A ladder of bounds on the lowest ¹Σ⁺, ³Σ⁺ and ³Π levels of LiHeH⁴⁺ (line, R = 0.8 bohr)

Two electrons move in the continuum around fixed nuclei: Li, He and H lie on a line in that order, with spacing R, where R = 0.8. In atomic units Ĥ = h₁ + h₂ + 1/r₁₂, with h = −∇²/2 − 3/r_Li − 2/r_He − 1/r_H. Energies omit the nuclear repulsion, 2/0.8 + 6/0.8 + 3/1.6 = 11.875. The point group is C∞v, of whose rotations about the z axis only multiples of 45° are used to sort the states. In each of the sectors ¹Σ⁺ (totally symmetric), ³Σ⁺ and ³Π (transforming like x), the levels are E₀ ≤ E₁ ≤ …, with each multiplet counted once. Enclose E₀.

Bounds are rounded outwards (lower ones and ρ down, upper ones up). Percentage gaps come from the printed numbers.

The simplest bound unites the centres. With the hydrogen-like g_A = −∇²/2 − 6/r_A, h = (1/2)g_Li + (1/3)g_He + (1/6)g_H, so dropping the repulsion and filling each g's shells gives at least −36 for singlets (1s²) and −22.5 for triplets (1s 2s). The states of h below −0.86 are counted by the eigenvalues above 1 of its Birman–Schwinger kernel. Expanding that in 1950 Sturmians, with a bound on the rest, shows that eigenvalue number 31 is at most 0.966, so there are only 30: 10×σ + 6×π + 3×δ + φ. Gaussian orbitals |i⟩ approximate those, and 3×σ + 2×π more allow for correlation. Bounds on their residuals prove h ≥ Σ eᵢ|i⟩⟨i| − 0.86(1 − P), where P projects on all 37. These are the main ones used below, with their radius about the centre of charge, their mean inverse distance from each kind of centre (which shows where they sit) and their e:

orbital | √⟨r²⟩ | ⟨1/r_Li⟩ | ⟨1/r_He⟩ | ⟨1/r_H⟩ | e
1σ | 0.657 | 2.71 | 1.72 | 0.77 | −7.966
2σ | 0.877 | 1.56 | 1.93 | 1.28 | −5.213
1π | 1.23 | 1.00 | 1.00 | 0.70 | −3.366
3σ | 1.62 | 0.82 | 0.97 | 0.87 | −2.941
4σ | 1.7 | 0.90 | 0.78 | 0.96 | −2.458
5σ | 2.1 | 0.67 | 0.68 | 0.56 | −2.056
2π | 1.9 | 0.66 | 0.66 | 0.66 | −2.024
3π | 2.7 | 0.51 | 0.52 | 0.42 | −1.655
4π | 3.1 | 0.40 | 0.39 | 0.41 | −1.159

¹Σ⁺ has 13·14/2 (σ⊗σ) + 8·9/2 (π⊗π) + 3·4/2 (δ⊗δ) + 1·2/2 (φ⊗φ) = 134 configurations. ³Σ⁺ has 13·12/2 (σ⊗σ) + 8·7/2 (π⊗π) + 3·2/2 (δ⊗δ) = 109 configurations. ³Π has 13·8 (σ⊗π) + 8·3 (π⊗δ) + 3·1 (δ⊗φ) = 131 configurations. Without repulsion a configuration has its bare energy, the sum of its e. A state with an electron outside P is only known to lie above −7.966 − 0.86 = −8.826, a ceiling on every bound from these orbitals. Bazley's projection restores part of the repulsion: by Cauchy–Schwarz, 1/r₁₂ is at least the operator that is (Q r₁₂ Q)⁻¹ on a set Q of configurations and 0 elsewhere, so that replacement lowers every level.

Alone in Q, a configuration is lifted by 1/⟨r₁₂⟩, which is less than its true ⟨1/r₁₂⟩, while the others stay at their bare energies. The lowest few are:

sector | configuration | bare | ⟨r₁₂⟩ | bare + 1/⟨r₁₂⟩ | ⟨1/r₁₂⟩
¹Σ⁺ | (1σ)² | −7.966 − 7.966 = −15.932 | 0.7514 | −14.60 | 1.78
¹Σ⁺ | 1σ 2σ | −7.966 − 5.213 = −13.179 | 0.8891 | −12.05 | 1.59
¹Σ⁺ | 1σ 3σ | −7.966 − 2.941 = −10.907 | 1.600 | −10.28 | 0.887
¹Σ⁺ | (2σ)² | −5.213 − 5.213 = −10.426 | 1.087 | −9.51 | 1.29
³Σ⁺ | 1σ 2σ | −7.966 − 5.213 = −13.179 | 1.192 | −12.34 | 0.969
³Σ⁺ | 1σ 3σ | −7.966 − 2.941 = −10.907 | 1.646 | −10.30 | 0.723
³Σ⁺ | 1σ 4σ | −7.966 − 2.458 = −10.424 | 1.738 | −9.85 | 0.691
³Σ⁺ | 1σ 5σ | −7.966 − 2.056 = −10.022 | 2.004 | −9.52 | 0.602
³Π | 1σ 1π | −7.966 − 3.366 = −11.332 | 1.331 | −10.58 | 0.884
³Π | 1σ 2π | −7.966 − 2.024 = −9.990 | 1.888 | −9.46 | 0.632
³Π | 1σ 3π | −7.966 − 1.655 = −9.621 | 2.581 | −9.23 | 0.482
³Π | 1σ 4π | −7.966 − 1.159 = −9.125 | 3.009 | −8.79 | 0.390

With Q made of all configurations of the lowest orbitals (34 s in all), each sector's first two levels are bounded as follows:

orbitals | size of Q in ¹Σ⁺ | E₀ ≥ | E₁ ≥ | size of Q in ³Σ⁺ | E₀ ≥ | E₁ ≥ | size of Q in ³Π | E₀ ≥ | E₁ ≥
1 | 1 | −14.602 | −13.179 | 0 | −13.179 | −10.907 | 0 | −11.332 | −9.990
2 | 3 | −14.556 | −12.010 | 1 | −12.341 | −10.907 | 0 | −11.332 | −9.990
4 | 4 | −14.547 | −12.010 | 1 | −12.341 | −10.907 | 2 | −10.581 | −9.990
5 | 7 | −14.522 | −11.996 | 3 | −12.315 | −10.424 | 3 | −10.574 | −9.990
7 | 16 | −14.506 | −11.945 | 10 | −12.302 | −10.281 | 5 | −10.572 | −9.990
13 | 22 | −14.501 | −11.941 | 13 | −12.300 | −10.279 | 18 | −10.546 | −9.452
18 | 47 | −14.491 | −11.930 | 34 | −12.294 | −10.263 | 36 | −10.544 | −9.447
30 | 83 | −14.486 | −11.925 | 63 | −12.291 | −10.257 | 81 | −10.537 | −9.435
33 | 101 | −14.465 | −11.870 | 79 | −12.281 | −10.254 | 101 | −10.532 | −9.418
37 | 134 | −14.385 | −11.829 | 109 | −12.255 | −10.227 | 131 | −10.506 | −9.416

For a normalized ψ of K symmetrized correlated Gaussians, λ = ⟨Ĥ⟩ is an upper bound and r = (Ĥ − λ)ψ is the residual. If λ < ρ ≤ E₁, then (Ĥ − E₀)(Ĥ − ρ) ≥ 0, which gives Temple's E₀ ≥ λ − ‖r‖²/(ρ − λ). Even with half its kinetic energy, h is certified to stay above −12.8. So with T the electrons' kinetic energy and any s > 0, Ĥ + c ≥ (T + s)/2 for c = 25.6 + s/2. Dividing the product by Ĥ + c discounts the residual's short wavelengths, and gives the weighted bound E₀ ≥ λ − μ(ρ + c)/(ρ − λ) for a certified μ ≥ 2⟨r|(T + s)⁻¹|r⟩. Both norms are rounded up far enough to cover the rounding of λ.

¹Σ⁺ has ρ = −11.829, s = 5 and c = 28.1:

K | λ | ‖r‖² | μ | Temple's bound | weighted bound | seconds
4 | −14.110 | 27.3 | 0.283 | −26.1 | −16.129 | 0.2
8 | −14.221 | 21.2 | 0.115 | −23.09 | −15.004 | 0.5
16 | −14.262 | 10.1 | 0.0267 | −18.42 | −14.441 | 1.0
32 | −14.2730 | 5.83 | 0.00473 | −16.66 | −14.3045 | 2.1
64 | −14.27465 | 2.14 | 0.000515 | −15.150 | −14.27808 | 5.1
128 | −14.274826 | 0.893 | 4.17×10⁻⁵ | −14.640 | −14.275104 | 15
256 | −14.2748393 | 0.369 | 4.14×10⁻⁶ | −14.426 | −14.2748669 | 53

In the last row ρ − λ = 2.4458393, so the weighted bound subtracts 4.14×10⁻⁶·16.271/2.4458393 ≤ 0.0000276.

³Σ⁺ has ρ = −10.227, s = 5 and c = 28.1:

K | λ | ‖r‖² | μ | Temple's bound | weighted bound | seconds
4 | −12.011 | 25.6 | 0.319 | −26.4 | −15.207 | 0.2
8 | −12.151 | 21.2 | 0.155 | −23.2 | −13.591 | 0.4
16 | −12.215 | 12.8 | 0.0356 | −18.66 | −12.536 | 0.8
32 | −12.2292 | 4.99 | 0.00592 | −14.73 | −12.2821 | 1.9
64 | −12.23141 | 2.68 | 0.000763 | −13.57 | −12.23822 | 4.3
128 | −12.231689 | 1.01 | 6.57×10⁻⁵ | −12.736 | −12.232275 | 14
256 | −12.2317111 | 0.367 | 7.29×10⁻⁶ | −12.415 | −12.2317761 | 51

In the last row ρ − λ = 2.0047111, so the weighted bound subtracts 7.29×10⁻⁶·17.873/2.0047111 ≤ 0.0000650.

³Π has ρ = −9.416, s = 5 and c = 28.1 (its Gaussians also reach ³Φ, which Bazley's bound puts above −8.826):

K | λ | ‖r‖² | μ | Temple's bound | weighted bound | seconds
4 | −10.353 | 17.2 | 0.199 | −28.8 | −14.322 | 0.3
8 | −10.449 | 10.5 | 0.0606 | −20.7 | −11.546 | 0.8
16 | −10.478 | 5.87 | 0.0144 | −16.01 | −10.732 | 1.8
32 | −10.4845 | 3.02 | 0.00285 | −13.32 | −10.5344 | 3.7
64 | −10.48565 | 1.57 | 0.000543 | −11.96 | −10.49514 | 8.5
128 | −10.48584 | 0.630 | 9.77×10⁻⁵ | −11.075 | −10.48755 | 23
256 | −10.485874 | 0.445 | 2.33×10⁻⁵ | −10.902 | −10.486281 | 84

In the last row ρ − λ = 1.069874, so the weighted bound subtracts 2.33×10⁻⁵·18.684/1.069874 ≤ 0.000407.

Here are the lower bounds together. In brackets is each one's gap to the best upper bound, relative to the ionization energy (the ion's ground energy, from a separate trial function, less this level's upper bound: −7.963 + 14.274 = 6.311 for ¹Σ⁺, −7.963 + 12.231 = 4.268 for ³Σ⁺, −7.963 + 10.485 = 2.522 for ³Π).

method | ¹Σ⁺ | ³Σ⁺ | ³Π
united centres | −36 (344%) | −22.5 (241%) | −22.5 (476%)
bare | −15.932 (26%) | −13.179 (22%) | −11.332 (34%)
Bazley, one configuration | −14.602 (5.2%) | −12.341 (2.6%) | −10.581 (3.8%)
Bazley, 37 orbitals | −14.385 (1.7%) | −12.255 (0.55%) | −10.506 (0.80%)
Temple | −14.426 (2.4%) | −12.415 (4.3%) | −10.902 (16%)
weighted | −14.2748669 (0.00044%) | −12.2317761 (0.0015%) | −10.486281 (0.016%)
E₀ ∈ | [−14.2748669, −14.2748393] | [−12.2317761, −12.2317111] | [−10.486281, −10.485874]

³Σ⁺ − ¹Σ⁺ is in [2.0430632, 2.0431558], and the first row whose bound on ³Σ⁺ proves that order is "bare". ³Π − ¹Σ⁺ is in [3.7885583, 3.7889929], and the first row whose bound on ³Π proves that order is "bare". Adding 11.875 for the centres puts ¹Σ⁺ above −2.400, at least 4.822 above separated ground-state Li⁺ + He²⁺ + H⁺ (at most −(3 − 5/16)² ≤ −7.222, by a screened 1s² trial function). Adding 11.875 for the centres puts ³Σ⁺ above −0.357, at least 6.143 above separated ground-state Li²⁺ + He⁺ + H⁺ (−9/2 − 2 = −6.5). The lowest triplet is ³Σ⁺, as the same methods give ³Π ≥ −10.486281, ³Δ ≥ −9.263 and at least −8.826 in every other sector. The last trial functions have these means, which are not bounds (Σ runs over the electrons, and equivalent centres are averaged):

state | kinetic energy | r₁₂ | 1/r₁₂ | Σ1/r_Li | Σ1/r_He | Σ1/r_H
¹Σ⁺ | 7.613 | 0.855 | 1.528 | 4.933 | 3.498 | 1.619
³Σ⁺ | 8.436 | 1.26 | 0.913 | 4.161 | 3.500 | 2.099
³Π | 6.137 | 1.47 | 0.801 | 3.570 | 2.627 | 1.460